3-state Potts model on the pyrochlore lattice, with J₁, J₂, J₃ and J₄

The infinite pyrochlore lattice has sites (0,0,0), (1,1,0), (1,0,1), (0,1,1), repeated with periods (2,2,0), (2,0,2) and (0,2,2), with metric R² = x² + y² + z². Each site has one of 3 colours s, and H = Σ J δ(sᵢ, sⱼ), counting each pair once, with couplings labelled by symmetry class.

class | R² | example | pairs per site
1 | 2 | (0,0,0) to (1,1,0) | 3
2 | 6 | (0,0,0) to (2,−1,1) | 6
3 | 8 | (0,0,0) to (−2,2,0), no site at its midpoint | 3
4 | 10 | (0,0,0) to (−3,1,0) | 6

Bound the ground-state energy per site, E₀, for (J₁, J₂, J₃, J₄) = (8, 1, 1, −2), (−20, 9, 5, −3) and (6, −4, 3, −1).

With spatial averages P = ⟨δ(sᵢ, sⱼ)⟩, the energy per site is E = 3J₁P₁ + 6J₂P₂ + 3J₃P₃ + 6J₄P₄. An inequality that holds in every state of a small cluster can be averaged over all the cluster's symmetry images. That makes it a linear constraint on these moments in any configuration, periodic or not. Below, a, b, c, … are the values on a cluster's sites, in order, and brackets give the classes of their pairs. Each step adds a constraint that the last optimum violates, and minimizes E again. The steps were picked from a wider search, with the final certificate known.

For (8, 1, 1, −2), E = 24P₁ + 6P₂ + 3P₃ − 12P₄. Term by term, E ≥ −12 at the moments (P₁, P₂, P₃, P₄) = (0, 0, 0, 1).
On the triangle a (0,0,0), b (−3,1,0), c (0,1,1) [ac in class 1; ab, bc in 4], weights 1, −1, 1 give ⟨Σ N²⟩ = 3 + 2P₁ − 4P₄ ≥ 1, or L₁ = 1 + P₁ − 2P₄ ≥ 0. Here N is the total weight of the sites of one colour, and 3 integers with a given sum have the least Σ N² when as equal as possible. It was −1 at the last optimum; now linear programming gives E ≥ −6 at (0, 0, 0, 1/2).
On the regular tetrahedron a (0,0,0), b (1,1,0), c (1,0,1), d (0,1,1) [all pairs in class 1], unit weights give ⟨Σ N²⟩ = 4 + 12P₁ ≥ 4+1+1, or L₂ = −1 + 6P₁ ≥ 0. It was −1; now E ≥ −3 at (1/6, 0, 0, 7/12).
On the tetrahedron a (1,1,0), b (2,2,0), c (0,1,1), d (2,0,2) [ab, ac in 1; ad, bc, cd in 2; bd in 3], unit weights give ⟨Σ N²⟩ = 4 + 4P₁ + 6P₂ + 2P₃ ≥ 4+1+1, or L₃ = −1 + 2P₁ + 3P₂ + P₃ ≥ 0. It was −2/3; now E ≥ −5/3 at (1/6, 2/9, 0, 7/12).
On the tetrahedron a (0,0,0), b (−2,2,0), c (0,1,1), d (−2,0,2) [ac in 1; bc, cd in 2; ab, ad, bd in 3], unit weights give ⟨Σ N²⟩ = 4 + 2P₁ + 4P₂ + 6P₃ ≥ 4+1+1, or L₄ = −1 + P₁ + 2P₂ + 3P₃ ≥ 0. It was −7/18; now E ≥ −3/2 at (1/6, 1/6, 1/6, 7/12).
On a (1,1,0), b (2,2,0), c (1,0,1), d (0,1,1), e (2,0,2) [ab, ac, ad, cd, ce in 1; ae, bc, bd, de in 2; be in 3], unit weights give ⟨Σ N²⟩ = 5 + 10P₁ + 8P₂ + 2P₃ ≥ 4+4+1, or L₅ = −2 + 5P₁ + 4P₂ + P₃ ≥ 0. It was −1/3; now E ≥ −11/10 at (1/6, 4/15, 1/10, 7/12).
On a (4,0,0), b (1,1,0), c (2,2,0), d (1,0,1), e (4,1,1) [ae, bc, bd in 1; cd, ce in 2; ac in 3; ab, ad, be, de in 4], weights 1, −1, 1, −1, 1 give ⟨Σ N²⟩ = 5 + 2P₁ + 2P₃ − 8P₄ ≥ 1, or L₆ = 2 + P₁ + P₃ − 4P₄ ≥ 0. It was −1/15; now E ≥ −1 at (1/6, 1/4, 1/6, 7/12).
The certificate is E + 1 = 3L₁ + 2L₂ + (3/2)L₅ + (3/2)L₆, in which no term is negative. From above, a search of periodic cells suggests colour 1 at (1,−1,−2), (3,1,−2), (0,2,−2), (0,0,0), (2,2,0), (−1,3,0), (1,5,0), (2,−1,1), (0,1,1), (3,2,1), (1,4,1), (1,−2,3), (−1,0,3), (2,1,3), (0,3,3), (0,0,4); colour 2 at (1,−2,−1), (2,1,−1), (0,3,−1), (1,1,0), (−2,2,0), (3,3,0), (0,4,0), (0,−2,2), (2,0,2), (−1,1,2), (1,3,2), (0,−1,3), (3,0,3), (−2,1,3), (1,2,3), (1,0,5); otherwise colour 3, with periods (4,4,0), (4,−4,0), (2,0,6) (48-site cell). Per cell 24 of 144, 72 of 288, 24 of 144 and 168 of 288 pairs are alike, which matches the optimum, so E₀ = −1.
Relative to the ordering energy (a uniformly random configuration’s energy minus this one’s), 7 + 1 = 8, the gap went 138%, 63%, 25%, 8.3%, 6.3%, 1.3%, 0, and dropping one constraint reopens it to 16% (L₁), 25% (L₂), 6.3% (L₅) or 1.3% (L₆). For general couplings the multipliers are 3J₂ − 6J₃ − 3J₄ on L₁, (J₁ − 3J₂ + J₃ + J₄)/2 on L₂, 3J₂/2 on L₅ and (6J₃ − 3J₂)/2 on L₆. Varying J₃ alone, the proof holds for 1/2 ≤ J₃ ≤ 3/2.

For (−20, 9, 5, −3), E = −60P₁ + 54P₂ + 15P₃ − 18P₄. With L₁ to L₆, E ≥ −147/2 at (1, 0, 0, 3/4).
On (−1,−1,0), (0,0,0), (1,0,1) [ab, bc in 1; ac in 2], weights 1, −1, 1 give ⟨Σ N²⟩ = 3 − 4P₁ + 2P₂ ≥ 1, or L₇ = 1 − 2P₁ + P₂ ≥ 0. It was −1; now E ≥ −79/2 at (1/2, 0, 1/6, 2/3).
On (3,−1,0), (0,0,0), (1,0,1) [bc in 1; ac in 2; ab in 4], weights 1, −1, 1 give ⟨Σ N²⟩ = 3 − 2P₁ + 2P₂ − 2P₄ ≥ 1, or L₈ = 1 − P₁ + P₂ − P₄ ≥ 0. It was −1/6; now E ≥ −73/2 at (1/2, 0, 1/6, 1/2).
On the tetrahedron a (4,0,0), b (2,2,0), c (1,0,1), d (3,1,2) [ad, bc, bd, cd in 2; ab in 3; ac in 4], unit weights give ⟨Σ N²⟩ = 4 + 8P₂ + 2P₃ + 2P₄ ≥ 4+1+1, or L₉ = −1 + 4P₂ + P₃ + P₄ ≥ 0. It was −1/3; now E ≥ −399/11 at (6/11, 1/11, 1/11, 6/11).
On the regular tetrahedron a (0,0,0), b (2,2,0), c (2,0,2), d (0,2,2) [bc, bd, cd in 3; ab, ac, ad in a further class 3′, with R² = 8], unit weights give ⟨Σ N²⟩ = 4 + 6P₃ + 6P₃′ ≥ 4+1+1, or −1 + 3P₃ + 3P₃′ ≥ 0. On a (2,−2,0), b (3,−1,0), c (0,0,0), d (1,1,0), e (2,0,2) [ab, cd in 1; be, de in 2; ac, bd in 3; ae, ce in 3′; ad, bc in 4], weights −1, 1, −1, 1, 1 give ⟨Σ N²⟩ = 5 − 4P₁ + 4P₂ + 4P₃ − 4P₄ − 4P₃′ ≥ 1, or 1 − P₁ + P₂ + P₃ − P₄ − P₃′ ≥ 0. Adding these two with weights 1 and 3 cancels P₃′ and leaves L₁₀ = 2 − 3P₁ + 3P₂ + 6P₃ − 3P₄ ≥ 0. It was −5/11; now E ≥ −637/18 at (29/54, 2/27, 1/6, 29/54).
On a (1,1,0), b (2,2,0), c (1,0,1), d (3,2,1), e (2,0,2) [ab, ac, bd, ce in 1; ad, ae, bc, de in 2; be, cd in 3], weights 1, −1, −1, 1, 1 give ⟨Σ N²⟩ = 5 − 8P₁ + 8P₂ − 4P₃ ≥ 1, or L₁₁ = 1 − 2P₁ + 2P₂ − P₃ ≥ 0. It was −5/54; now E ≥ −34 at (7/12, 1/6, 1/6, 7/12).
The certificate is E + 34 = 6L₇ + 3L₈ + 5L₁₀ + 15L₁₁. Take colour 1 at (0,0,0), (1,1,0), (1,0,1), (0,1,1); colour 2 at (2,2,0), (3,3,0), (3,2,1), (2,3,1); otherwise colour 3, with periods (4,0,0), (0,4,0), (0,0,4) (16-site cell). Per cell 28 of 48, 16 of 96, 8 of 48 and 56 of 96 pairs are alike, which matches the optimum, so E₀ = −34.
Relative to the ordering energy, −3 + 34 = 31, the gap went 127%, 18%, 8.1%, 7.3%, 4.5%, 0, and dropping one constraint reopens it to 8.1% (L₇), 0.95% (L₈), 7.3% (L₁₀) or 4.5% (L₁₁). As P₂ = 1/6 − L₇ − (1/2)L₈ + (1/6)L₁₀ + L₁₁, any configuration within ε of E₀ has 1/6 − (1/6)ε ≤ P₂ ≤ 1/6 + (1/15)ε.

For (6, −4, 3, −1), E = 18P₁ − 24P₂ + 9P₃ − 6P₄. With L₁ to L₁₁, E ≥ −97/4 at (1/6, 1, 0, 13/24).
On (0,0,0), (1,1,0), (2,−1,1) [ab in 1; ac, bc in 2], weights 1, 1, −1 give ⟨Σ N²⟩ = 3 + 2P₁ − 4P₂ ≥ 1, or L₁₂ = 1 + P₁ − 2P₂ ≥ 0. It was −5/6; now E ≥ −57/4 at (1/6, 7/12, 0, 13/24).
On (2,2,0), (0,1,1), (2,0,2) [ab, bc in 2; ac in 3], weights 1, −1, 1 give ⟨Σ N²⟩ = 3 − 4P₂ + 2P₃ ≥ 1, or L₁₃ = 1 − 2P₂ + P₃ ≥ 0. It was −1/6; now E ≥ −13 at (1/6, 7/12, 1/6, 7/12).
On a (2,1,−1), b (0,0,0), c (2,2,0), d (1,0,1), e (0,1,1) [ac, bd, be, de in 1; ab, ad, cd, ce in 2; ae, bc in 3′], weights −1, 1, −1, 1, 1 give ⟨Σ N²⟩ = 5 + 8P₁ − 8P₂ − 4P₃′ ≥ 1, or 1 + 2P₁ − 2P₂ − P₃′ ≥ 0. On a (3,0,−1), b (3,−1,0), c (0,0,0), d (2,2,0), e (2,0,2) [ab in 1; ad, be in 2; de in 3; cd, ce in 3′; ac, ae, bc, bd in 4], weights −1, −1, 1, 1, 1 give ⟨Σ N²⟩ = 5 + 2P₁ − 4P₂ + 2P₃ − 8P₄ + 4P₃′ ≥ 1, or 2 + P₁ − 2P₂ + P₃ − 4P₄ + 2P₃′ ≥ 0. Adding these two with weights 2 and 1 cancels P₃′ and leaves L₁₄ = 4 + 5P₁ − 6P₂ + P₃ − 4P₄ ≥ 0. It was −5/6; now E ≥ −47/4 at (1/6, 7/12, 1/6, 3/8).
On a (2,1,−1), b (0,0,0), c (1,1,0), d (2,2,0), e (2,−1,1), f (1,0,1), g (0,1,1), k (2,0,2), with [ab] for δ(a, b), add these lines, whose means follow the arrows:
  2([bc] + [bf] + [bg] + [cf] + [cg] + [fg]) + [ad] + [ek] → 14P₁
  −2([ab] + [af] + [be] + [ce] + [ck] + [df] + [dg] + [gk]) → −16P₂
  [ae] + [dk] → 2P₃
  −([ak] + [de]) → −2P₄
Over 3⁸ states the least sum is −7, so L₁₅ = 7 + 14P₁ − 16P₂ + 2P₃ − 2P₄ ≥ 0. It was −5/12, but (1/6, 13/24, 1/12, 5/12) still reaches −47/4.
On a cluster of 12 sites, optimized weights (not listed), checked on all 3¹² states, give L₁₆ = 23 − 3P₁ − 48P₂ + 36P₃ − 3P₄ ≥ 0. It was −7/4; now E ≥ −2991/262 at (1/6, 431/786, 37/262, 331/786).
The certificate is E + 2991/262 = (128/131)L₂ + (144/131)L₁₄ + (135/262)L₁₅ + (25/131)L₁₆. Take colour 1 at (0,0,0), (3,2,1), (1,3,2), (2,1,3); colour 2 at (3,3,0), (0,1,1), (2,0,2), (1,2,3); otherwise colour 3, with periods (4,0,0), (0,4,0), (0,0,4) (16-site cell). Per cell 8 of 48, 56 of 96, 8 of 48 and 16 of 96 pairs are alike, and the moments are (1/6, 7/12, 1/6, 1/6), so −2991/262 ≤ E₀ ≤ −21/2. The gap, (144/131)·(5/6) = 120/131, comes from L₁₄ = 5/6. The search did not close it.
Relative to the ordering energy, −1 + 21/2 = 19/2, the gap went 145%, 39%, 26%, 13%, 13%, 9.6%, and dropping one constraint widens it to 15% (L₂), 15% (L₁₄), 12% (L₁₅) or 13% (L₁₆). The simpler choice of colour 1 at (0,1,1), (1,3,2), (1,0,5); colour 2 at (0,0,0), (0,3,3), (1,1,4); otherwise colour 3, with periods (2,0,2), (0,4,0), (−2,2,4) (12-site cell) has moments (1/6, 19/36, 1/3, 13/36), so the certificate's nonzero terms are L₁₄ = 5/9, L₁₅ = 5/6 and L₁₆ = 97/12, and it lies (144/131)·(5/9) + (135/262)·(5/6) + (25/131)·(97/12) = 1015/393 above the lower bound.

The searches whose results were kept took 1 s.